Bottom of the lowest band, from local energies, in a body-centred tetragonal lattice with space group I4̄2d

A particle in the infinite continuum has H = −∇² + V, where

V = −2 C₁
C₁ = cos(2x + y) cos z − cos(2x − y) sin z + cos(x + 2y) sin z + cos(x − 2y) cos z

The coordinates are the phases bᵢ·r of the conventional cell's reciprocal basis, so ∇² = ∂x² + ∂y² + 1.5∂z², with energies in units of ħ²b₁²/2m. Reciprocal vectors G = (h, j, l) have integer entries with h + j + l even, and |G|² = h² + j² + 1.5l². Bound the least energy E₀, which is measured from V's mean.

Bounds are rounded outwards (lower ones down, upper ones up). Percentages come from the printed numbers.

Term by term V ≥ −(2×4) = −8, and subdividing the cell proves V ≥ v = −4.98. To improve on E₀ ≥ −4.98, write H = (∇ + ∇S)†·(∇ + ∇S) + ε, with S real and periodic. Here ε = V + ∇²S − |∇S|² is the local energy of exp(−S). The first term is nonnegative and annihilates exp(−S), so min ε ≤ E₀ ≤ max ε (Barta).

Build S from C₁. Each symmetrized wave C below has −∇²C = tC, so its coefficient in ∇Cᵢ·∇Cⱼ is that in CᵢCⱼ times (tᵢ + tⱼ − t)/2.

wave | t | size at most
C₁ | 6.5 | 4
C₂ = sin x sin y sin 2z | 8 | 1
C₃ = sin 3x sin y − sin x sin 3y | 10 | 2
C₄ = cos 2x sin 2z − cos 2y sin 2z | 10 | 2
C₅ = cos 3x cos y cos 2z + cos x cos 3y cos 2z | 16 | 2
C₆ = cos 4x cos 2y + cos 2x cos 4y | 20 | 2
C₇ = cos 4x sin 2z − cos 4y sin 2z | 22 | 2
C₈ = sin 3x sin 3y sin 2z | 24 | 1
C₉ = sin 4x sin 2y cos 2z − sin 2x sin 4y cos 2z | 26 | 2

C₁² = 1 + C₂ + C₃ + (1/2) C₄ + C₅ + (1/2) C₆ − (1/2) C₇ − C₈ − (1/2) C₉, so |∇C₁|² = 13/2 + (5/2) C₂ + (3/2) C₃ + (3/4) C₄ − (3/2) C₅ − (7/4) C₆ + (9/4) C₇ + (11/2) C₈ + (13/4) C₉

For S = s₁C₁, ε has mean −6.5 s₁², and its terms include C₁ times −2 − 6.5 s₁.

The coefficient −4/13 would make ∇²S cancel V. Tuned for a term-by-term estimate, S = −0.3 C₁ gives
ε = −0.585 − 0.05 C₁ − 0.225 C₂ − 0.135 C₃ − 0.0675 C₄ + 0.135 C₅ + 0.1575 C₆ − 0.2025 C₇ − 0.495 C₈ − 0.2925 C₉.
The waves add up to at most 2.9000 in size, so E₀ ≥ −3.485.

Tuned for the true minimum, S = −0.25 C₁ gives
ε = −0.40625 − 0.375 C₁ − 0.15625 C₂ − 0.09375 C₃ − 0.046875 C₄ + 0.09375 C₅ + 0.109375 C₆ − 0.140625 C₇ − 0.34375 C₈ − 0.203125 C₉.
Subdivision proves −1.319 ≤ ε ≤ 0.94 everywhere.

Since min ε is concave in S, it can be maximized numerically, and then proved by subdivision. The listed waves join S in order of their terms' sizes in the last ε above. The shortfall is measured from the upper end of −0.6015 ≤ E₀ ≤ −0.6014, which Ritz's method and a Schur complement give in 541 fully symmetric functions (the ground state is positive, so it has that symmetry).

waves in S | rounded coefficient of C₁ | E₀ ≥ | relative shortfall | time
C₁ | −0.25 | −1.319 | 119% | 0.1 s
+ C₈, C₉ | −0.27 | −1.159 | 93% | 0.8 s
+ C₃, C₆, C₇ | −0.29 | −0.893 | 48% | 4.8 s
+ C₂, C₄, C₅ | −0.29 | −0.757 | 26% | 0.6 s
+ 9 more from the previous row's ε | −0.30 | −0.692 | 15% | 1.3 s

The dual of the first row minimizes the energy over densities subject only to the uncertainty relation ⟨−∇²⟩ ≥ (169/16) ⟨C₁⟩²/⟨13/2 + (5/2) C₂ + (3/2) C₃ + (3/4) C₄ − (3/2) C₅ − (7/4) C₆ + (9/4) C₇ + (11/2) C₈ + (13/4) C₉⟩. These means are uncertified:

mean of | relaxed density | ground state
C₁ | 1.1 | 0.6
−∇² | 0.92 | 0.58

Second-order perturbation theory gives −2²×1/6.5 ≈ −0.6154, which is provably too low, by about 2.3% of |E₀|.